Density-matrix bounds for the 2-aminoallyl radical (C₃H₆N) as the C1–C2 bond stretches, (5e, 5o)

The model geometry is Cs, with these bond lengths in Å: C1–C2, C2–C3 1.38; C2–N 1.39; C1–H1, C3–H5 1.07; C1–H2, C3–H6 1.07; N–H3, N–H4 1.01. Angles: C1–C2–N 119°, H3–N–C2 115°, H1–C1–C2 121°, H2–C1–C2 121°. Dihedrals: C1–C2–N–H3 23°, C3–C2–N–H3 −160°, H1–C1–C2–N 176°, H2–C1–C2–N −3°. From there C1–C2 is set to r = 1.2, 1.38, 1.7, 2, 2.3, 2.8 and 3.4 Å, the pieces moving rigidly. At each point H is the Coulomb Hamiltonian of 5 electrons in the 5 natural orbitals of a doublet CASSCF/6-31G solution, with 13 inner orbitals kept full. This finite model is defined by its integrals in double precision, and its lower bounds say nothing about the continuum.

Orbitals at 1.38 Å (main atomic weights):
1: σ(C1–C2); C1 2p 38%, C2 2p 36%
2: π(C–C); C2 2p 41%, C1 2p 33%
3: nonbonding; C3 2p 58%, C1 2p 41%
4: π*(C–C); C2 2p 51%, C1 2p 25%
5: σ*(C1–C2); C1/C2 2s 44%, C1 2p 28%

E(r) is H's lowest doublet eigenvalue, in millihartree (mEh) from −171.405 hartree. The correlation energy will mean its depth below Φ, the high-spin determinant of these orbitals with most weight in that state. How do the lower bounds hold up along this path, and what do they prove about its shape?

Energy bounds are rounded outwards (lower ones down, upper ones up). The gaps and percentages that follow come from the printed numbers.

⟨H⟩ is linear in the one- and two-electron density matrices (the moments), so its minimum under conditions that every state obeys is a lower bound, here certified in interval arithmetic. The minimizing moments are called the optimum. With annihilators a, occupations n = a†a and their total N, ⟨B†B⟩ ≥ 0 for any linear combination B of monomials aa (D), a†a† (Q) or a†a (G). For aaa (T1) or a†aa (T2), the three-electron terms cancel in ⟨B†B + BB†⟩ ≥ 0. With S_z = S = 1/2, the sum rules are ⟨X(N↑ − 3)⟩ = ⟨X(N↓ − 2)⟩ = ⟨XS₊⟩ = 0 for X = 1 or a†a.

Full CI gives the trial state Ψ, which is numerically exact, so the gaps below are the lower bounds' own slack.
r | natural occupations | weight of Φ | correlation energy | E ≤
1.2 Å | 1.99 1.94 1.00 0.05 0.01 | 0.96 | 48.9 | −15.809
1.38 Å | 1.98 1.91 1.00 0.09 0.02 | 0.92 | 65.9 | −66.261
1.7 Å | 1.96 1.89 1.00 0.11 0.04 | 0.91 | 68.5 | −33.749
2 Å | 1.91 1.89 1.00 0.10 0.09 | 0.89 | 74.5 | 19.552
2.3 Å | 1.89 1.80 1.00 0.20 0.11 | 0.83 | 93.6 | 63.579
2.8 Å | 1.88 1.49 1.00 0.51 0.12 | 0.64 | 146 | 102.483
3.4 Å | 1.88 1.20 1.00 0.80 0.12 | 0.46 | 215 | 113.871
At 3.4 Å, Φ is a poor reference. It may lie well above the Hartree–Fock determinant, which would make the relative gaps there look smaller.

Lower bounds, with each gap as a share of the correlation energy:
r | DQ | DQG | DQG+T1 | DQG+T1+T2
1.2 Å | −87.5 (147%) | −17.158 (2.8%) | −16.025 (0.44%) | −15.821 (0.025%)
1.38 Å | −160.9 (144%) | −68.53 (3.4%) | −66.611 (0.53%) | −66.321 (0.091%)
1.7 Å | −176.7 (209%) | −37.43 (5.4%) | −34.237 (0.71%) | −33.854 (0.15%)
2 Å | −197 (291%) | 15.13 (5.9%) | 18.994 (0.75%) | 19.431 (0.16%)
2.3 Å | −243 (328%) | 59.05 (4.8%) | 62.959 (0.66%) | 63.439 (0.15%)
2.8 Å | −323 (291%) | 98.39 (2.8%) | 102.040 (0.30%) | 102.408 (0.051%)
3.4 Å | −389 (234%) | 110.62 (1.5%) | 113.764 (0.050%) | 113.857 (0.0065%)
mean seconds | 0.1 | 0.2 | 0.3 | 1.8

Next is the DQG optimum, uncertified. An eigenvalue is the least value of a condition's mean square over B with coefficients of norm 1 (– if above −10⁻⁵).
r | DQG gap | largest difference from Ψ's occupations | T1 eigenvalue | T2 eigenvalue | gap closed by T1
1.2 Å | 1.349 | 0.0030 | −0.0012 | −0.0017 | 84%
1.38 Å | 2.269 | 0.0049 | −0.0025 | −0.0039 | 85%
1.7 Å | 3.681 | 0.0064 | −0.0060 | −0.0085 | 87%
2 Å | 4.422 | 0.0077 | −0.0095 | −0.015 | 87%
2.3 Å | 4.529 | 0.013 | −0.016 | −0.024 | 86%
2.8 Å | 4.093 | 0.019 | −0.023 | −0.033 | 89%
3.4 Å | 3.251 | 0.017 | −0.025 | −0.036 | 97%

At 1.38 Å, Ψ has the leading weights |22100⟩ 0.922, |21110⟩ 0.048, |20120⟩ 0.016 (digits are occupations of that point's natural orbitals, in order). The DQG optimum violates T2, for example on orbitals 1 [σ(C1–C2)], 2 [π(C–C)], 4 [π*(C–C)] and 5 [σ*(C1–C2)]. Take B₁ = a†₄↓a₅↑a₂↑ and B₂ = a†₅↓a₅↑a₁↑ (braces are anticommutators).
rounded mean of | Ψ | DQG
{B₁†, B₁} = n₂↑(1−n₄↓)n₅↑ + (1−n₂↑)n₄↓(1−n₅↑) = n₄↓ − n₂↑n₄↓ + n₂↑n₅↑ − n₄↓n₅↑ | 0.0215 | 0.0224
{B₂†, B₂} = n₁↑n₅↑(1−n₅↓) + (1−n₁↑)(1−n₅↑)n₅↓ | 0.0012 | 0.0002
{B₁†, B₂} = −[n₅↑ + (1−n₅↑)]a†₂↑a†₅↓a₄↓a₁↑ = −a†₂↑a†₅↓a₄↓a₁↑ | −0.0038 | −0.0052
In the last column the cross term's size exceeds the Cauchy–Schwarz limit √(0.0224×0.0002) = 0.0021. For B = B₁ + 3B₂, ⟨B†B + BB†⟩ = 0.0224 + 9×0.0002 − 6×0.0052 = −0.0070, against 0.0095 in Ψ. Alone, this 2×2 block gives E ≥ −68.47, closing 2.6% of the gap.

That optimum also violates T1, for example on orbitals 1 [σ(C1–C2)], 2 [π(C–C)] and 5 [σ*(C1–C2)]. Take B₁ = a₅↑a₂↓a₁↓ and B₂ = a₅↓a₂↑a₁↓.
rounded mean of | Ψ | DQG
{B₁†, B₁} = n₁↓n₂↓n₅↑ + (1−n₁↓)(1−n₂↓)(1−n₅↑) = 1 − n₁↓ − n₂↓ − n₅↑ + n₁↓n₂↓ + n₁↓n₅↑ + n₂↓n₅↑ | 0.0019 | 0.0013
{B₂†, B₂} = n₁↓n₂↑n₅↓ + (1−n₁↓)(1−n₂↑)(1−n₅↓) | 0.0008 | 0.0003
{B₁†, B₂} = [n₁↓ + (1−n₁↓)]a†₂↓a†₅↑a₅↓a₂↑ = a†₂↓a†₅↑a₅↓a₂↑ | 0.0011 | 0.0016
In the last column the cross term's size exceeds the Cauchy–Schwarz limit √(0.0013×0.0003) = 0.0006. For B = B₁ − B₂, ⟨B†B + BB†⟩ = 0.0013 + 0.0003 − 2×0.0016 = −0.0016, against 0.0005 in Ψ. Alone, this 2×2 block gives E ≥ −68.50, closing 1.3% of the gap.

At 2.3 Å, where the DQG gap is largest in mEh, Ψ has the leading weights |22100⟩ 0.833, |20120⟩ 0.072, |02102⟩ 0.041. The DQG optimum violates T1, for example on orbitals 1 [π(C2–C3)], 2 [σ(C1–C2)], 4 [σ*(C1–C2)] and 5 [π*(C2–C3)]. Take B₁ = a₄↑a₁↓a₁↑ and B₂ = a₅↑a₂↓a₁↑.
rounded mean of | Ψ | DQG
{B₁†, B₁} = n₁↑n₁↓n₄↑ + (1−n₁↑)(1−n₁↓)(1−n₄↑) = 1 − n₁↑ − n₁↓ − n₄↑ + n₁↑n₁↓ + n₁↑n₄↑ + n₁↓n₄↑ | 0.1428 | 0.1360
{B₂†, B₂} = n₁↑n₂↓n₅↑ + (1−n₁↑)(1−n₂↓)(1−n₅↑) | 0.0070 | 0.0016
{B₁†, B₂} = [n₁↑ + (1−n₁↑)]a†₁↓a†₄↑a₅↑a₂↓ = a†₁↓a†₄↑a₅↑a₂↓ | −0.0280 | −0.0301
In the last column the cross term's size exceeds the Cauchy–Schwarz limit √(0.1360×0.0016) = 0.0148. For B = B₁ + 3B₂, ⟨B†B + BB†⟩ = 0.1360 + 9×0.0016 − 6×0.0301 = −0.0302, against 0.0378 in Ψ. Alone, this 2×2 block gives E ≥ 59.22, closing 3.8% of the gap.

That optimum also violates T2, for example on orbitals 1 [π(C2–C3)], 2 [σ(C1–C2)], 4 [σ*(C1–C2)] and 5 [π*(C2–C3)]. Take B₁ = a†₅↓a₄↑a₁↓ and B₂ = a†₅↓a₅↑a₂↓.
rounded mean of | Ψ | DQG
{B₁†, B₁} = n₁↓n₄↑(1−n₅↓) + (1−n₁↓)(1−n₄↑)n₅↓ = n₅↓ + n₁↓n₄↑ − n₁↓n₅↓ − n₄↑n₅↓ | 0.143 | 0.138
{B₂†, B₂} = n₂↓n₅↑(1−n₅↓) + (1−n₂↓)(1−n₅↑)n₅↓ | 0.008 | 0.001
{B₁†, B₂} = [(1−n₅↓) + n₅↓]a†₁↓a†₄↑a₅↑a₂↓ = a†₁↓a†₄↑a₅↑a₂↓ | −0.028 | −0.030
In the last column the cross term's size exceeds the Cauchy–Schwarz limit √(0.138×0.001) = 0.012. For B = B₁ + 3B₂, ⟨B†B + BB†⟩ = 0.138 + 9×0.001 − 6×0.030 = −0.033, against 0.047 in Ψ. Alone, this 2×2 block gives E ≥ 59.09, closing 0.9% of the gap.

At 3.4 Å, Ψ has the leading weights |22100⟩ 0.455, |20120⟩ 0.266, |21110⟩ 0.208. The DQG optimum violates T1, for example on orbitals 1 [π(C2–C3)], 2 [σ(C1–C2)], 4 [σ*(C1–C2)] and 5 [π*(C2–C3)]. Take B₁ = a₅↑a₄↑a₁↓ and B₂ = a₅↑a₂↓a₁↑.
rounded mean of | Ψ | DQG
{B₁†, B₁} = n₁↓n₄↑n₅↑ + (1−n₁↓)(1−n₄↑)(1−n₅↑) = 1 − n₁↓ − n₄↑ − n₅↑ + n₁↓n₄↑ + n₁↓n₅↑ + n₄↑n₅↑ | 0.003 | 0.006
{B₂†, B₂} = n₁↑n₂↓n₅↑ + (1−n₁↑)(1−n₂↓)(1−n₅↑) | 0.012 | 0.003
{B₁†, B₂} = [n₅↑ + (1−n₅↑)]a†₁↓a†₄↑a₂↓a₁↑ = a†₁↓a†₄↑a₂↓a₁↑ | 0.001 | −0.012
In the last column the cross term's size exceeds the Cauchy–Schwarz limit √(0.006×0.003) = 0.004. For B = B₁ + B₂, ⟨B†B + BB†⟩ = 0.006 + 0.003 − 2×0.012 = −0.015, against 0.017 in Ψ. Alone, this 2×2 block, the better of two tried, gives E ≥ 110.65, closing 0.9% of the gap.

One point's lower bound and another's upper bound enclose E(3.4 Å) − E(1.38 Å), which the trial energies put at 180.132.
conditions | at least | at most | width over that
DQG | 110.62 − (−66.261) = 176.881 | 113.871 − (−68.53) = 182.401 | 3.1%
DQG+T1 | 113.764 − (−66.261) = 180.025 | 113.871 − (−66.611) = 180.482 | 0.25%
DQG+T1+T2 | 113.857 − (−66.261) = 180.118 | 113.871 − (−66.321) = 180.192 | 0.041%
DQG proves that 1.38 Å is the lowest of these points in this orbital space, whereas DQ cannot rule out 1.2 Å, 1.7 Å, 2 Å, 2.3 Å, 2.8 Å or 3.4 Å.